The Neumann gap of a polyomino of 20 squares

· · · · A · ·
· · · · B C ·
· · · · D E ·
· · · · F G H
· · I J K L M
N O P · Q R ·
· · S · T · ·

With ∂ψ/∂n = 0 on the boundary of these 20 unit squares, the continuum −∇² has λ₁ = 0. Bound λ₂. Where is its eigenfunction steepest?

Bounds are rounded outwards (lower ones down, upper ones up). Widths come from the printed bounds.

Let m be the mean of ψ on a square. Over adjacent pairs, Σ(m − m′)² ≤ ∫|∇ψ|², and the variance within the squares is at most ∫|∇ψ|²/π². Adding the variances between and within them gives 1/λ₂ ≤ 1/a + 1/π², where a is the gap of the squares' graph Laplacian.

Dropping CE, EG, GL, HM and QR leaves a tree. Join every pair of squares by its path. By Cauchy–Schwarz, 20/a is at most the largest total length of the paths through one link.

link | smaller side | sizes | each side's summed distances to it | total length
FK | ABCDEFGH | 8, 12 | 14, 27 | 8×12 + 12×14 + 8×27 = 480
JK | IJNOPS | 6, 14 | 13, 30 | 6×14 + 14×13 + 6×30 = 446
IJ | INOPS | 5, 15 | 8, 44 | 5×15 + 15×8 + 5×44 = 415
DF | ABCDE | 5, 15 | 6, 42 | 5×15 + 15×6 + 5×42 = 375
IP | NOPS | 4, 16 | 4, 59 | 4×16 + 16×4 + 4×59 = 364
BD | ABC | 3, 17 | 2, 58 | 3×17 + 17×2 + 3×58 = 259
KL | LMR | 3, 17 | 2, 44 | 3×17 + 17×2 + 3×44 = 217
OP | NO | 2, 18 | 1, 76 | 2×18 + 18×1 + 2×76 = 206
FG | GH | 2, 18 | 1, 50 | 2×18 + 18×1 + 2×50 = 154
KQ | QT | 2, 18 | 1, 46 | 2×18 + 18×1 + 2×46 = 146
NO | N | 1, 19 | 0, 94 | 19 + 94 = 113
PS | S | 1, 19 | 0, 78 | 19 + 78 = 97
AB | A | 1, 19 | 0, 76 | 19 + 76 = 95
BC | C | 1, 19 | 0, 76 | 19 + 76 = 95
GH | H | 1, 19 | 0, 68 | 19 + 68 = 87
QT | T | 1, 19 | 0, 64 | 19 + 64 = 83
DE | E | 1, 19 | 0, 62 | 19 + 62 = 81
LM | M | 1, 19 | 0, 62 | 19 + 62 = 81
LR | R | 1, 19 | 0, 62 | 19 + 62 = 81

So a ≥ 1/24 and λ₂ ≥ 0.0414. The full Laplacian has the diagonal (1, 3, 2, 3, 3, 3, 4, 2, 2, 2, 4, 4, 2, 1, 2, 3, 3, 2, 1, 1). With 0.0769 taken off it, the pivots are 0.923, 1.84, 1.38, 2.17, 1.30, 2.14, 2.11, 1.45, 1.92, 1.40, 2.44, 2.45, 0.339, 0.923, 0.840, 0.863, 1.58, −2.81, 0.065, 0.0065. Only R's is negative, so a > 0.0769 and λ₂ ≥ 0.0763. From above, try a bilinear ψ with these corner values:

  ·   ·   ·   · −13 −13   ·   ·
  ·   ·   ·   · −12 −12 −11   ·
  ·   ·   ·   · −10 −10 −10   ·
  ·   ·   ·   ·  −8  −8  −8  −8
  ·   ·  13   9  −1  −5  −7  −7
 24  23  18  12   0  −4  −6  −7
 24  23  20  20  −4  −4  −5   ·
  ·   ·  21  21  −4  −4   ·   ·

Summed from A to T, ∫|∇ψ|² = (6 + 24 + 16 + 24 + 24 + 190 + 34 + 6 + 250 + 754 + 102 + 30 + 4 + 6 + 106 + 240 + 64 + 16 + 6 + 0)/6 = 317, ∫ψ² = (5628 + 4368 + 4168 + 2928 + 2928 + 1180 + 1780 + 2028 + 6208 + 1276 + 276 + 1104 + 1642 + 19884 + 15928 + 11136 + 352 + 820 + 15132 + 576)/36 = 5519/2 and ∫ψ = 7/4. Without its mean, ψ gives λ₂ ≤ 0.115. On triangles of diameter h, Crouzeix–Raviart elements with Liu's correction, and conforming linear ones, give these lower and upper bounds:

h | edges | lower | upper | width/upper | time
1 | 136 | 0.087 | 0.116 | 25% | 7 ms
1/2 | 512 | 0.094 | 0.106 | 11% | 10 ms
1/4 | 1984 | 0.0973 | 0.1019 | 4.5% | 30 ms
1/8 | 7808 | 0.0986 | 0.1005 | 1.9% | 0.2 s (also bounding λ₃ to λ₆)

As the last mesh also gives λ₃ ≥ 0.291, the level is simple. An accurate trial state spends these percentages of its kinetic energy in each square, uncertified:

 ·  ·  ·  · <1  ·  ·
 ·  ·  ·  ·  1 <1  ·
 ·  ·  ·  ·  2  1  ·
 ·  ·  ·  ·  7  2 <1
 ·  · 15 36 12  2 <1
 1  5 12  ·  2  1  ·
 ·  ·  1  · <1  ·  ·

I, J and P take 63% of it, on 15% of the area.